Ground-state bootstrap of three coupled Kerr oscillators with two-photon driving

Bosonic modes a, b and c have, with no cut-off on the number of quanta,
  H = a†²a² + 2a†a − 3(a†² + a²) + b†²b² + 2b†b − 3(b†² + b²) + c†²c² + 2c†c − 3(c†² + c²) + 0.5(a†b + b†a) + 0.5(b†c + c†b).
Bound its lowest eigenvalue E₀ on both sides.

Bounds, including derived ones, are rounded outwards (lower ones down, upper ones up). Widths and growth factors come from the printed numbers.

Means are taken in a ground state, averaged over (a, b, c) → (−a, −b, −c), (a, c) → (c, a) and complex conjugation, so they are real. The equations of motion are
  [a, H] = 2a†a² − 6a† + 2a + 0.5b
  [b, H] = 2b†b² + 0.5a − 6b† + 2b + 0.5c
  [c, H] = 2c†c² + 0.5b − 6c† + 2c
Stationarity, ⟨[O, H]⟩ = 0, gives
  O = a²: 4⟨a†a³⟩ + 6⟨a²⟩ − 12⟨a†a⟩ + ⟨ab⟩ − 6 = 0
  O = a†b: −2⟨a†b†a²⟩ + 2⟨b†²ab⟩ + 0.5⟨a†a⟩ + 0.5⟨c†a⟩ − 0.5⟨b†b⟩ = 0
  O = ab: 2⟨a†a²b⟩ + 2⟨b†ab²⟩ + 0.5⟨a²⟩ + 4⟨ab⟩ − 12⟨b†a⟩ + 0.5⟨ac⟩ + 0.5⟨b²⟩ = 0
  O = b²: 4⟨b†b³⟩ + ⟨ab⟩ + 6⟨b²⟩ − 12⟨b†b⟩ + ⟨bc⟩ − 6 = 0
  O = c²: 4⟨c†c³⟩ + ⟨bc⟩ + 6⟨c²⟩ − 12⟨c†c⟩ − 6 = 0
No operator lowers the ground energy, so ⟨O†[H, O]⟩ ≥ 0:
  O = a: −2⟨a†²a²⟩ + 6⟨a²⟩ − 2⟨a†a⟩ − 0.5⟨b†a⟩ ≥ 0
  O = a†: 2⟨a†²a²⟩ − 6⟨a²⟩ + 6⟨a†a⟩ + 0.5⟨b†a⟩ + 2 ≥ 0
  O = b: −2⟨b†²b²⟩ − 0.5⟨b†a⟩ + 6⟨b²⟩ − 2⟨b†b⟩ − 0.5⟨c†b⟩ ≥ 0
  O = b†: 2⟨b†²b²⟩ + 0.5⟨b†a⟩ − 6⟨b²⟩ + 6⟨b†b⟩ + 0.5⟨c†b⟩ + 2 ≥ 0
  O = a†a: 12⟨a²⟩ − 0.5⟨b†a⟩ ≥ 0
  O = a†b: 2⟨a†²b†a²b⟩ − 2⟨a†b†²ab²⟩ − 0.5⟨a†b†a²⟩ − 6⟨b†a²b⟩ + 6⟨a†ab²⟩ + 4⟨a†b†ab⟩ − 0.5⟨a†c†ab⟩ + 0.5⟨b†²ab⟩ − 2⟨b†²b²⟩ − 0.5⟨b†a⟩ + 6⟨b²⟩ − 0.5⟨c†b⟩ ≥ 0

By themselves, squares O†O with O above degree 2 add nothing, since their leading terms can't cancel. They count in the rows that impose both ⟨O†O⟩ ≥ 0 and ⟨O†[H, O]⟩ ≥ 0. The table has the least and greatest ⟨H⟩ that the constraints allow, for all O up to a degree, from exactly checked semidefinite duals. The width between them is relative to 0.162, the best upper bound's gain over the best coherent state, whose energy is about −16.369.

constraints | free moments | lower | upper | width | seconds
squares only | 46 | −17.467 | none | — | 0.08
both, degree 2 | 81 | −17.463 | −8.158 | 57 | 0.3
both, degree 3 | 272 | −16.546 | −12.428 | 25 | 11

A trial state with 18 oscillator states a mode gives E₀ ≤ −16.531. With constraints left out at degree 3, each bound's distance from the opposite end of the best interval, [−16.546, −16.531], grows by the factor in brackets:

restriction | lower | upper
O above degree 2 only annihilates | −17.089 (×37) | −9.823 (×1.6)
O above degree 2 has at most one creation operator | −16.577 (×3.1) | −10.684 (×1.4)
no O above degree 2 mixes modes | −16.608 (×5.1) | −11.352 (×1.3)
⟨O†[H, O]⟩ ≥ 0 only to degree 2, stationarity kept | −16.546 (×1.0) | −11.131 (×1.3)
⟨O†O⟩ only to degree 2 | −16.659 (×8.5) | −10.869 (×1.4)

With ⟨H⟩ at most the trial state's energy, the constraints bound other means, beside uncertified values.

mean of | certified at degree 3 | an optimum with squares only
a†a | [2.137, 2.168] | 1.94
b†b | [2.385, 2.415] | 2.16
a†²a² | [5.051, 5.109] | 5.18
a†² + a² | [4.468, 4.500] | 4.55
a†b + b†a | [−4.559, −4.473] | −3.88
a†b† + ab | [−4.566, −4.490] | −4.08
a†b†ab | [5.157, 5.252] | 5.35

The best coherent state, rounded to a = −1.5, b = 1.6 and c = −1.5, gives E₀ ≤ −16.361. The ratio ⟨a†²a²⟩/⟨a†a⟩² is in [1.074, 1.119], so the quanta are bunched. The variance of i(a† − a) is in [0.774, 0.868], below the vacuum's 1.